Delsarte–Yudin bounds for 94 particles on the sphere S³ with the inverse-cube repulsion 1/r³

N = 94 classical particles lie on the unit sphere in ℝ⁴, and r is the chord between two. The energy E sums 1/r³ over all 4371 pairs, and E₀ is its minimum.

Bounds are rounded outwards (lower ones down, upper ones up). Gaps come from the printed bounds, and shares of the gap are rounded so that they add up.

With t = x·y = 1 − r²/2, a pair has f(t) = 1/(2 − 2t)^(3/2). The zonal polynomials of S³ are P₁ = t, P₂ = (4t² − 1)/3, P₃ = 2t³ − t, P₄ = (16t⁴ − 12t² + 1)/5, P₅ = (16t⁵ − 16t³ + 3t)/3, P₆ = (64t⁶ − 80t⁴ + 24t² − 1)/7, … By the addition theorem, each structure factor S_k = 1 + (1/47) Σ_pairs P_k(t) is a sum of squares. For h = Σ c_k P_k,
E = 4418 c₀ − 47 h(1) + Σ_pairs (f − h) + 47 Σ_(k≥1) c_k S_k,
so E₀ ≥ 4418 c₀ − 47 h(1) if h ≤ f and c₁, c₂, … ≥ 0.

Where should h touch f? The uniform moments are ⟨t^j⟩ = 0, 1/4, 0, 1/8, 0, 5/64, 0, 7/128, 0, … If S₁ to S_m vanished, a particle's 93 partners would have Σ t^j = 94⟨t^j⟩ − 1 = −1, 45/2, −1, 43/4, −1, 203/32, −1, 265/64, −1, … up to j = m. Rule m, the Gauss or Radau quadrature for these sums, puts w partners at each root t of a polynomial. As f's derivatives are nonnegative, its Hermite interpolant there is an h ≤ f. Each has c_k ≥ 0, and proves E₀ ≥ 47 Σ w f. The last column is the rule's own 1 + Σ w P_(m+1)(t), which no real configuration can make negative. The table skips some m, and its entries are calculated from the unrounded t and w.
m | polynomial | t (w) | f(t) | lower bound | S_(m+1)
1 | 93t + 1 | −0.011 (93) | 0.3479 | 1520 | −30
2 | (t + 1)(184t − 43) | −1 (18.43), 0.234 (74.57) | 0.1250, 0.5271 | 1955 | −33
3 | 178t² + 6t − 43 | −0.509 (45.92), 0.475 (47.08) | 0.1908, 0.9293 | 2467 | −17
4 | (t + 1)(258t² − 74t − 43) | −1 (6.51), −0.289 (51.22), 0.576 (35.28) | 0.1250, 0.2415, 1.281 | 2743 | −18
5 | 80t³ + 6t² − 38t − 1 | −0.715 (22.62), −0.026 (45.8), 0.666 (24.58) | 0.1574, 0.3401, 1.833 | 3016 | −11
7 | 512t⁴ + 80t³ − 354t² − 30t + 27 | −0.818 (12.15), −0.340 (32.19), 0.254 (33.44), 0.747 (15.23) | 0.1443, 0.2280, 0.5486, 2.785 | 3282.4 | −6.4
8 | (t + 1)(720t⁴ − 128t³ − 432t² + 48t + 27) | −1 (1.55), −0.703 (17.54), −0.212 (31.76), 0.328 (28.92), 0.765 (13.23) | 0.1250, 0.1591, 0.2648, 0.6425, 3.095 | 3334.0 | −5.0
9 | 208t⁵ + 80t⁴ − 176t³ − 48t² + 27t + 3 | −0.882 (6.52), −0.556 (20.25), −0.100 (28.99), 0.380 (25.14), 0.774 (12.11) | 0.1369, 0.1821, 0.3064, 0.7237, 3.287 | 3358.2 | −0.66
10 | (t + 1)(768t⁵ + 240t⁴ − 640t³ − 144t² + 96t + 9) | −1 (0.39), −0.852 (7.35), −0.532 (20.11), −0.087 (28.38), 0.384 (24.74), 0.774 (12.03) | 0.1250, 0.1402, 0.1865, 0.3120, 0.7315, 3.301 | 3359.6 | 6.9
At m = 11, 96t⁶ + 672t⁵ + 160t⁴ − 560t³ − 132t² + 84t + 9 has a root outside (−1, 1). Rule 10 has S₁₂ = 5.7, S₁₃ = −5.5, S₁₄ = −0.022, S₁₅ = 1.3, S₁₆ = 0.77.

For an explicit h of degree 5, round the nodes to −0.7, −0.7, 0, 0, 0.7, 0.7 (doubled where h is tangent). Calculated unrounded and shown to 5 decimals, f's divided differences are
order 0: 0.15951, 0.15951, 0.35355, 0.35355, 2.15166, 2.15166
order 1: 0.14074, 0.27721, 0.53033, 2.56872, 10.75829
order 2: 0.19495, 0.3616, 2.91199, 11.69938
order 3: 0.23807, 1.8217, 12.55342
order 4: 1.13116, 7.66551
order 5: 4.66739
h = 0.15951 + 0.14074(t + 0.7) + 0.19495(t + 0.7)² + 0.23807(t + 0.7)²t + 1.13116(t + 0.7)²t² + 4.66739(t + 0.7)²t²(t − 0.7)
= 0.35355 + 0.53033t − 0.51839t² − 0.46532t³ + 4.39834t⁴ + 4.66739t⁵
= 0.77375 + 1.75623 P₁ + 2.08527 P₂ + 2.10104 P₃ + 1.37448 P₄ + 0.87514 P₅.
Here f − h = (t + 0.7)²t²(t − 0.7)² f⁽⁶⁾(ξ)/720 ≥ 0, h(1) = 8.9659 and E₀ ≥ 2997.

Rule 10 violates S₁₃ ≥ 0. Linear programs go further, with h ≤ f proved in interval arithmetic.
degree | k > 10 held at S_k ≈ 0 | nearest shells t (w) with w ≥ 0.01, uncertified | lower bound | next S_k ≤ −0.002 (k ≤ 30) | seconds
13 | 13 | −0.042 (24.69), 0.394 (23.72), 0.776 (11.88) | 3361.8 | S₁₄ = −2.9 | 0.08
14 | 13, 14 | 0.012 (18.67), 0.4 (22.86), 0.776 (11.82) | 3362.6 | S₁₅ = −3.6 | 0.09
15 | 13, 14, 15 | 0.157 (12.73), 0.425 (19.28), 0.778 (11.56) | 3365.9 | S₁₆ = −1.2 | 0.09
16 | 13, 14, 15, 16 | 0.199 (12.42), 0.433 (17.85), 0.778 (11.52) | 3366.2 | S₁₇ = −1.2 | 0.09
30 | 13, 14, 15, 16, 17, 22, 25 | 0.252 (12.53), 0.447 (15.44), 0.779 (11.44) | 3367.0 | – | 0.2

The best of 1000 numerical descents has, numerically, 15 kinds of site, with t from −0.963 to 0.816. Its verified energy gives 3367.0 ≤ E₀ ≤ 3380.7. Relative to the upper bound, the gap is 55% at degree 1, 42% at 2, 27% at 3, 19% at 4, 11% at 5, 2.9% at 7, 1.4% at 8, 0.67% at 9, 0.62% at 10, 0.56% at 13, 0.54% at 14, 0.44% at 15, 0.43% at 16 and 0.41% at 30.

Of the remaining gap of 13.7, Σ (f − h) supplies 47.8% (all shares are uncertified, and from unrounded values). Here the trial's pairs are assigned to the relaxed optimum's nearest shell in t, for the first 7 of 9:
r | partners, relaxed | partners, trial | share of gap
0.666 | 11.4 | 11.57 | 36.6%
1.052 | 15.4 | 15.96 | 4.3%
1.223 | 12.5 | 12.47 | 0.2%
1.452 | 14.9 | 13.47 | 0.1%
1.546 | 10.5 | 11.06 | under 0.1%
1.650 | 5.66 | 7.21 | under 0.1%
1.765 | 12.2 | 10.21 | 0.1%
The S_k supply 52.2%, with 20.8% from those that the next table leaves out. Forbidding P_k at degree 30 adds the last column to the relative gap. A 0 means zero within the solvers' tolerance.
k | c_k | relaxed S_k | trial S_k | share of gap | loss
1 | 2.26 | 0 | 1.7×10⁻⁶ | under 0.1% | 76%
2 | 3.12 | 0 | 0.0013 | 1.4% | 50%
6 | 1.79 | 0 | 0.0065 | 4.0% | 9.3%
8 | 0.522 | 0 | 0.091 | 16.4% | 2.1%
9 | 0.198 | 0 | 0.049 | 3.4% | 0.65%
10 | 0 | 1.3 | 1.8 | 0% | 0
11 | 0 | 5.7 | 4.6 | 0% | 0
12 | 0 | 1.7 | 1.6 | 0% | 0
13 | 0.0665 | 0 | 0.27 | 6.2% | 0.17%

No slack term can exceed the gap, so a ground state has every r ≥ 0.33 (by interval bounds on the last f − h; the trial's least is 0.607) and S₁ ≤ 13.7/(47c₁) ≤ 0.13, or |Σx| ≤ 3.5.